Casimir inequalities for a spin-½ Heisenberg strip with three sites, one triangle and one square per cell

Each cell n ∈ ℤ has spins aₙ, bₙ and cₙ of length ½ (ħ = 1), and

H = Σₙ [2 (aₙ·bₙ + aₙ·cₙ + aₙ·bₙ₊₁ + bₙ·bₙ₊₁ + bₙ·cₙ₊₁) + 3 cₙ·aₙ₊₂].

Bound the ground-state energy per cell, e, in exact rationals by adding angular momenta.

Bounds and percentage ranges are rounded outwards (lower ends down, upper ends up). The gap and percentages come from the printed bounds.

Averaged over n, let x = ⟨aₙ·bₙ⟩, y = ⟨aₙ·cₙ⟩, z = ⟨aₙ·bₙ₊₁⟩, u = ⟨bₙ·bₙ₊₁⟩, v = ⟨bₙ·cₙ₊₁⟩ and w = ⟨cₙ·aₙ₊₂⟩, so that e = 2x + 2y + 2z + 2u + 2v + 3w. A block here is two groups of spins, with one coupling inside each and one between them. The pairs in a group of total length A add up to [A(A + 1) − Σs(s + 1)]/2, and groups of lengths A ≥ B have a scalar product in [−B(A + 1), AB]. A block's lowest level is a linear inequality on the means, and a linear program combines these.

Single bonds give x ≥ −3/4, y ≥ −3/4, z ≥ −3/4, u ≥ −3/4, v ≥ −3/4 and w ≥ −3/4, so e ≥ −3/2 − 3/2 − 3/2 − 3/2 − 3/2 − 9/4 = −39/4 = −9.75.

Blocks of three spins:
- (a₁ + b₁ + b₂)² ≥ 3/4 (spin ½ or more) puts its three pairs' sum at or above (3/4 − 3×3/4)/2, so x + z + u ≥ −3/4 (the last optimum had −9/4).
- c₂·(b₁ + a₂) ≥ −½×(1 + 1), so y + v ≥ −1 (was −3/2).
- c₁·(a₁ + a₃) ≥ −½×(1 + 1), so y + w ≥ −1 (was −3/2).
- c₂·(b₁ + a₄) ≥ −½×(1 + 1), so v + w ≥ −1 (was −3/2).
Then e = 2(x + z + u) + (1/2)(y + v) + (3/2)(y + w) + (3/2)(v + w) ≥ −3/2 − 1/2 − 3/2 − 3/2 = −5. An optimal point is x = −1/2, y = −1/2, z = 1/4, u = −1/2, v = −1/2, w = −1/2.

Blocks of four spins:
- c₂·(b₁ + a₂ + a₄) ≥ −½×(3/2 + 1), so y + v + w ≥ −5/4 (was −3/2).
Then e = 2(x + z + u) + (y + v + w) + (y + w) + (v + w) ≥ −3/2 − 5/4 − 1 − 1 = −19/4 = −4.75. An optimal point is x = −1/4, y = −1/4, z = −1/4, u = −1/4, v = −1/4, w = −3/4. Such blocks of five or six gain nothing in x, y, z, u, v and w alone.

Bring in the uncoupled p = ⟨cₙ·bₙ₊₂⟩ and q = ⟨cₙ·bₙ₊₃⟩, which must cancel in the end:
- With c₁ + b₃ + b₄ of length ½ or 3/2, 3 a₃·(c₁ + b₃ + b₄) + c₁·b₃ + c₁·b₄ + b₃·b₄ is at least −9/4 − 3/4 = −3 or −15/4 + 3/4 = −3, so 3x + 3z + u + 3w + p + q ≥ −3.
- b₂·(b₁ + b₃) ≥ −½×(1 + 1), so u ≥ −1/2.
- With b₃ + b₄ of length 0 or 1, −2 c₁·(b₃ + b₄) + b₃·b₄ is at least 0 − 3/4 = −3/4 or −1 + 1/4 = −3/4, so u − 2p − 2q ≥ −3/4.
Then e = (x + z + u) + (1/3)(3x + 3z + u + 3w + p + q) + 2(y + v + w) + (1/2)u + (1/6)(u − 2p − 2q) ≥ −3/4 − 1 − 5/2 − 1/4 − 1/8 = −37/8 = −4.625. An optimal point is x = −1/4, y = −3/8, z = 0, u = −1/2, v = −1/4, w = −5/8, p = 1/8, q = 0.

All two-group blocks of up to six among nine consecutive spins (ordered a₁, b₁, c₁, a₂, …), with 24 unknowns, give e ≥ −4.4086 from 24 inequalities, a separate certificate that is not printed. The uncoupled p and q were picked with hindsight, by trying subsets of the means in this program's certificate.

From above, take products of blocks in which two groups at full length are coupled to their least total spin. The projection theorem gives the moments, and a bond between blocks has their product. Periods of 1, 2 and 3 cells were searched.
- Single spins, repeated every two cells: point a₁, b₂, c₂ up and b₁, c₁, a₂ down. Then x = −1/4, y = −1/4, z = 1/4, u = −1/4, v = −1/4 and w = −1/4, so e ≤ −9/4 = −2.25.
- Pairs, repeated every two cells: couple b₁ with b₂ to a singlet, so that ⟨b₁·b₂⟩ = −3/4; likewise c₁ with a₃; likewise c₂ with a₄. Then x = 0, y = 0, z = 0, u = (−3/4 + 0)/2 = −3/8, v = 0 and w = −3/4, so e ≤ −3.
- Up to four spins, repeated every two cells: couple b₁ + a₂ (spin 1) with b₂ + c₂ (spin 1) to a singlet, so that, for example, ⟨b₁·b₂⟩ = −1/2; couple c₁ with a₃ to a singlet, so that ⟨c₁·a₃⟩ = −3/4. Then x = (0 − 1/2)/2 = −1/4, y = (0 − 1/2)/2 = −1/4, z = 0, u = (−1/2 + 0)/2 = −1/4, v = (−1/2 + 0)/2 = −1/4 and w = (−3/4 + 0)/2 = −3/8, so e ≤ −25/8 = −3.125.

Numerically, locally translation-invariant density matrices on 11 spins certify e ≥ −3.913 (0.8 s for the best cluster tried), and a matrix-product state of bond dimension 32 certifies e ≤ −3.696 (2 s). The gap between the rational bounds −4.4086 (from all two-group blocks) and −25/8 is 1.28, about 35% of |e| ≈ 3.696. By the numerical bounds, the rational lower bound's own error is 38 to 56% of that gap.

The matrix-product state has x = −0.238, y = −0.233, z = 0.084, u = −0.355, v = −0.282, w = −0.550, p = 0.135 and q = −0.057 (uncertified). Its excess over −37/8 is the sum of each inequality's slack times its multiplier:

inequality | slack | multiplier | product
x + z + u ≥ −3/4 | 0.241 | 1 | 0.241
3x + 3z + u + 3w + p + q ≥ −3 | 0.611 | 1/3 | 0.204
y + v + w ≥ −5/4 | 0.185 | 2 | 0.370
u ≥ −1/2 | 0.145 | 1/2 | 0.073
u − 2p − 2q ≥ −3/4 | 0.239 | 1/6 | 0.040

These products, from the rounded means, add up to 0.928.

With coupling J on the w bonds, e = 2x + 2y + 2z + 2u + 2v + Jw. Leaving out the uncoupled pairs, the inequalities above give:

J | optimal x, y, z, u, v, w | e ≥
0 to 2 | −1/2, −1/2, −1/4, 0, −1/2, −1/4 | −7/2 − (1/4)J
2 to 8 | −1/4, −1/4, −1/4, −1/4, −1/4, −3/4 | −5/2 − (3/4)J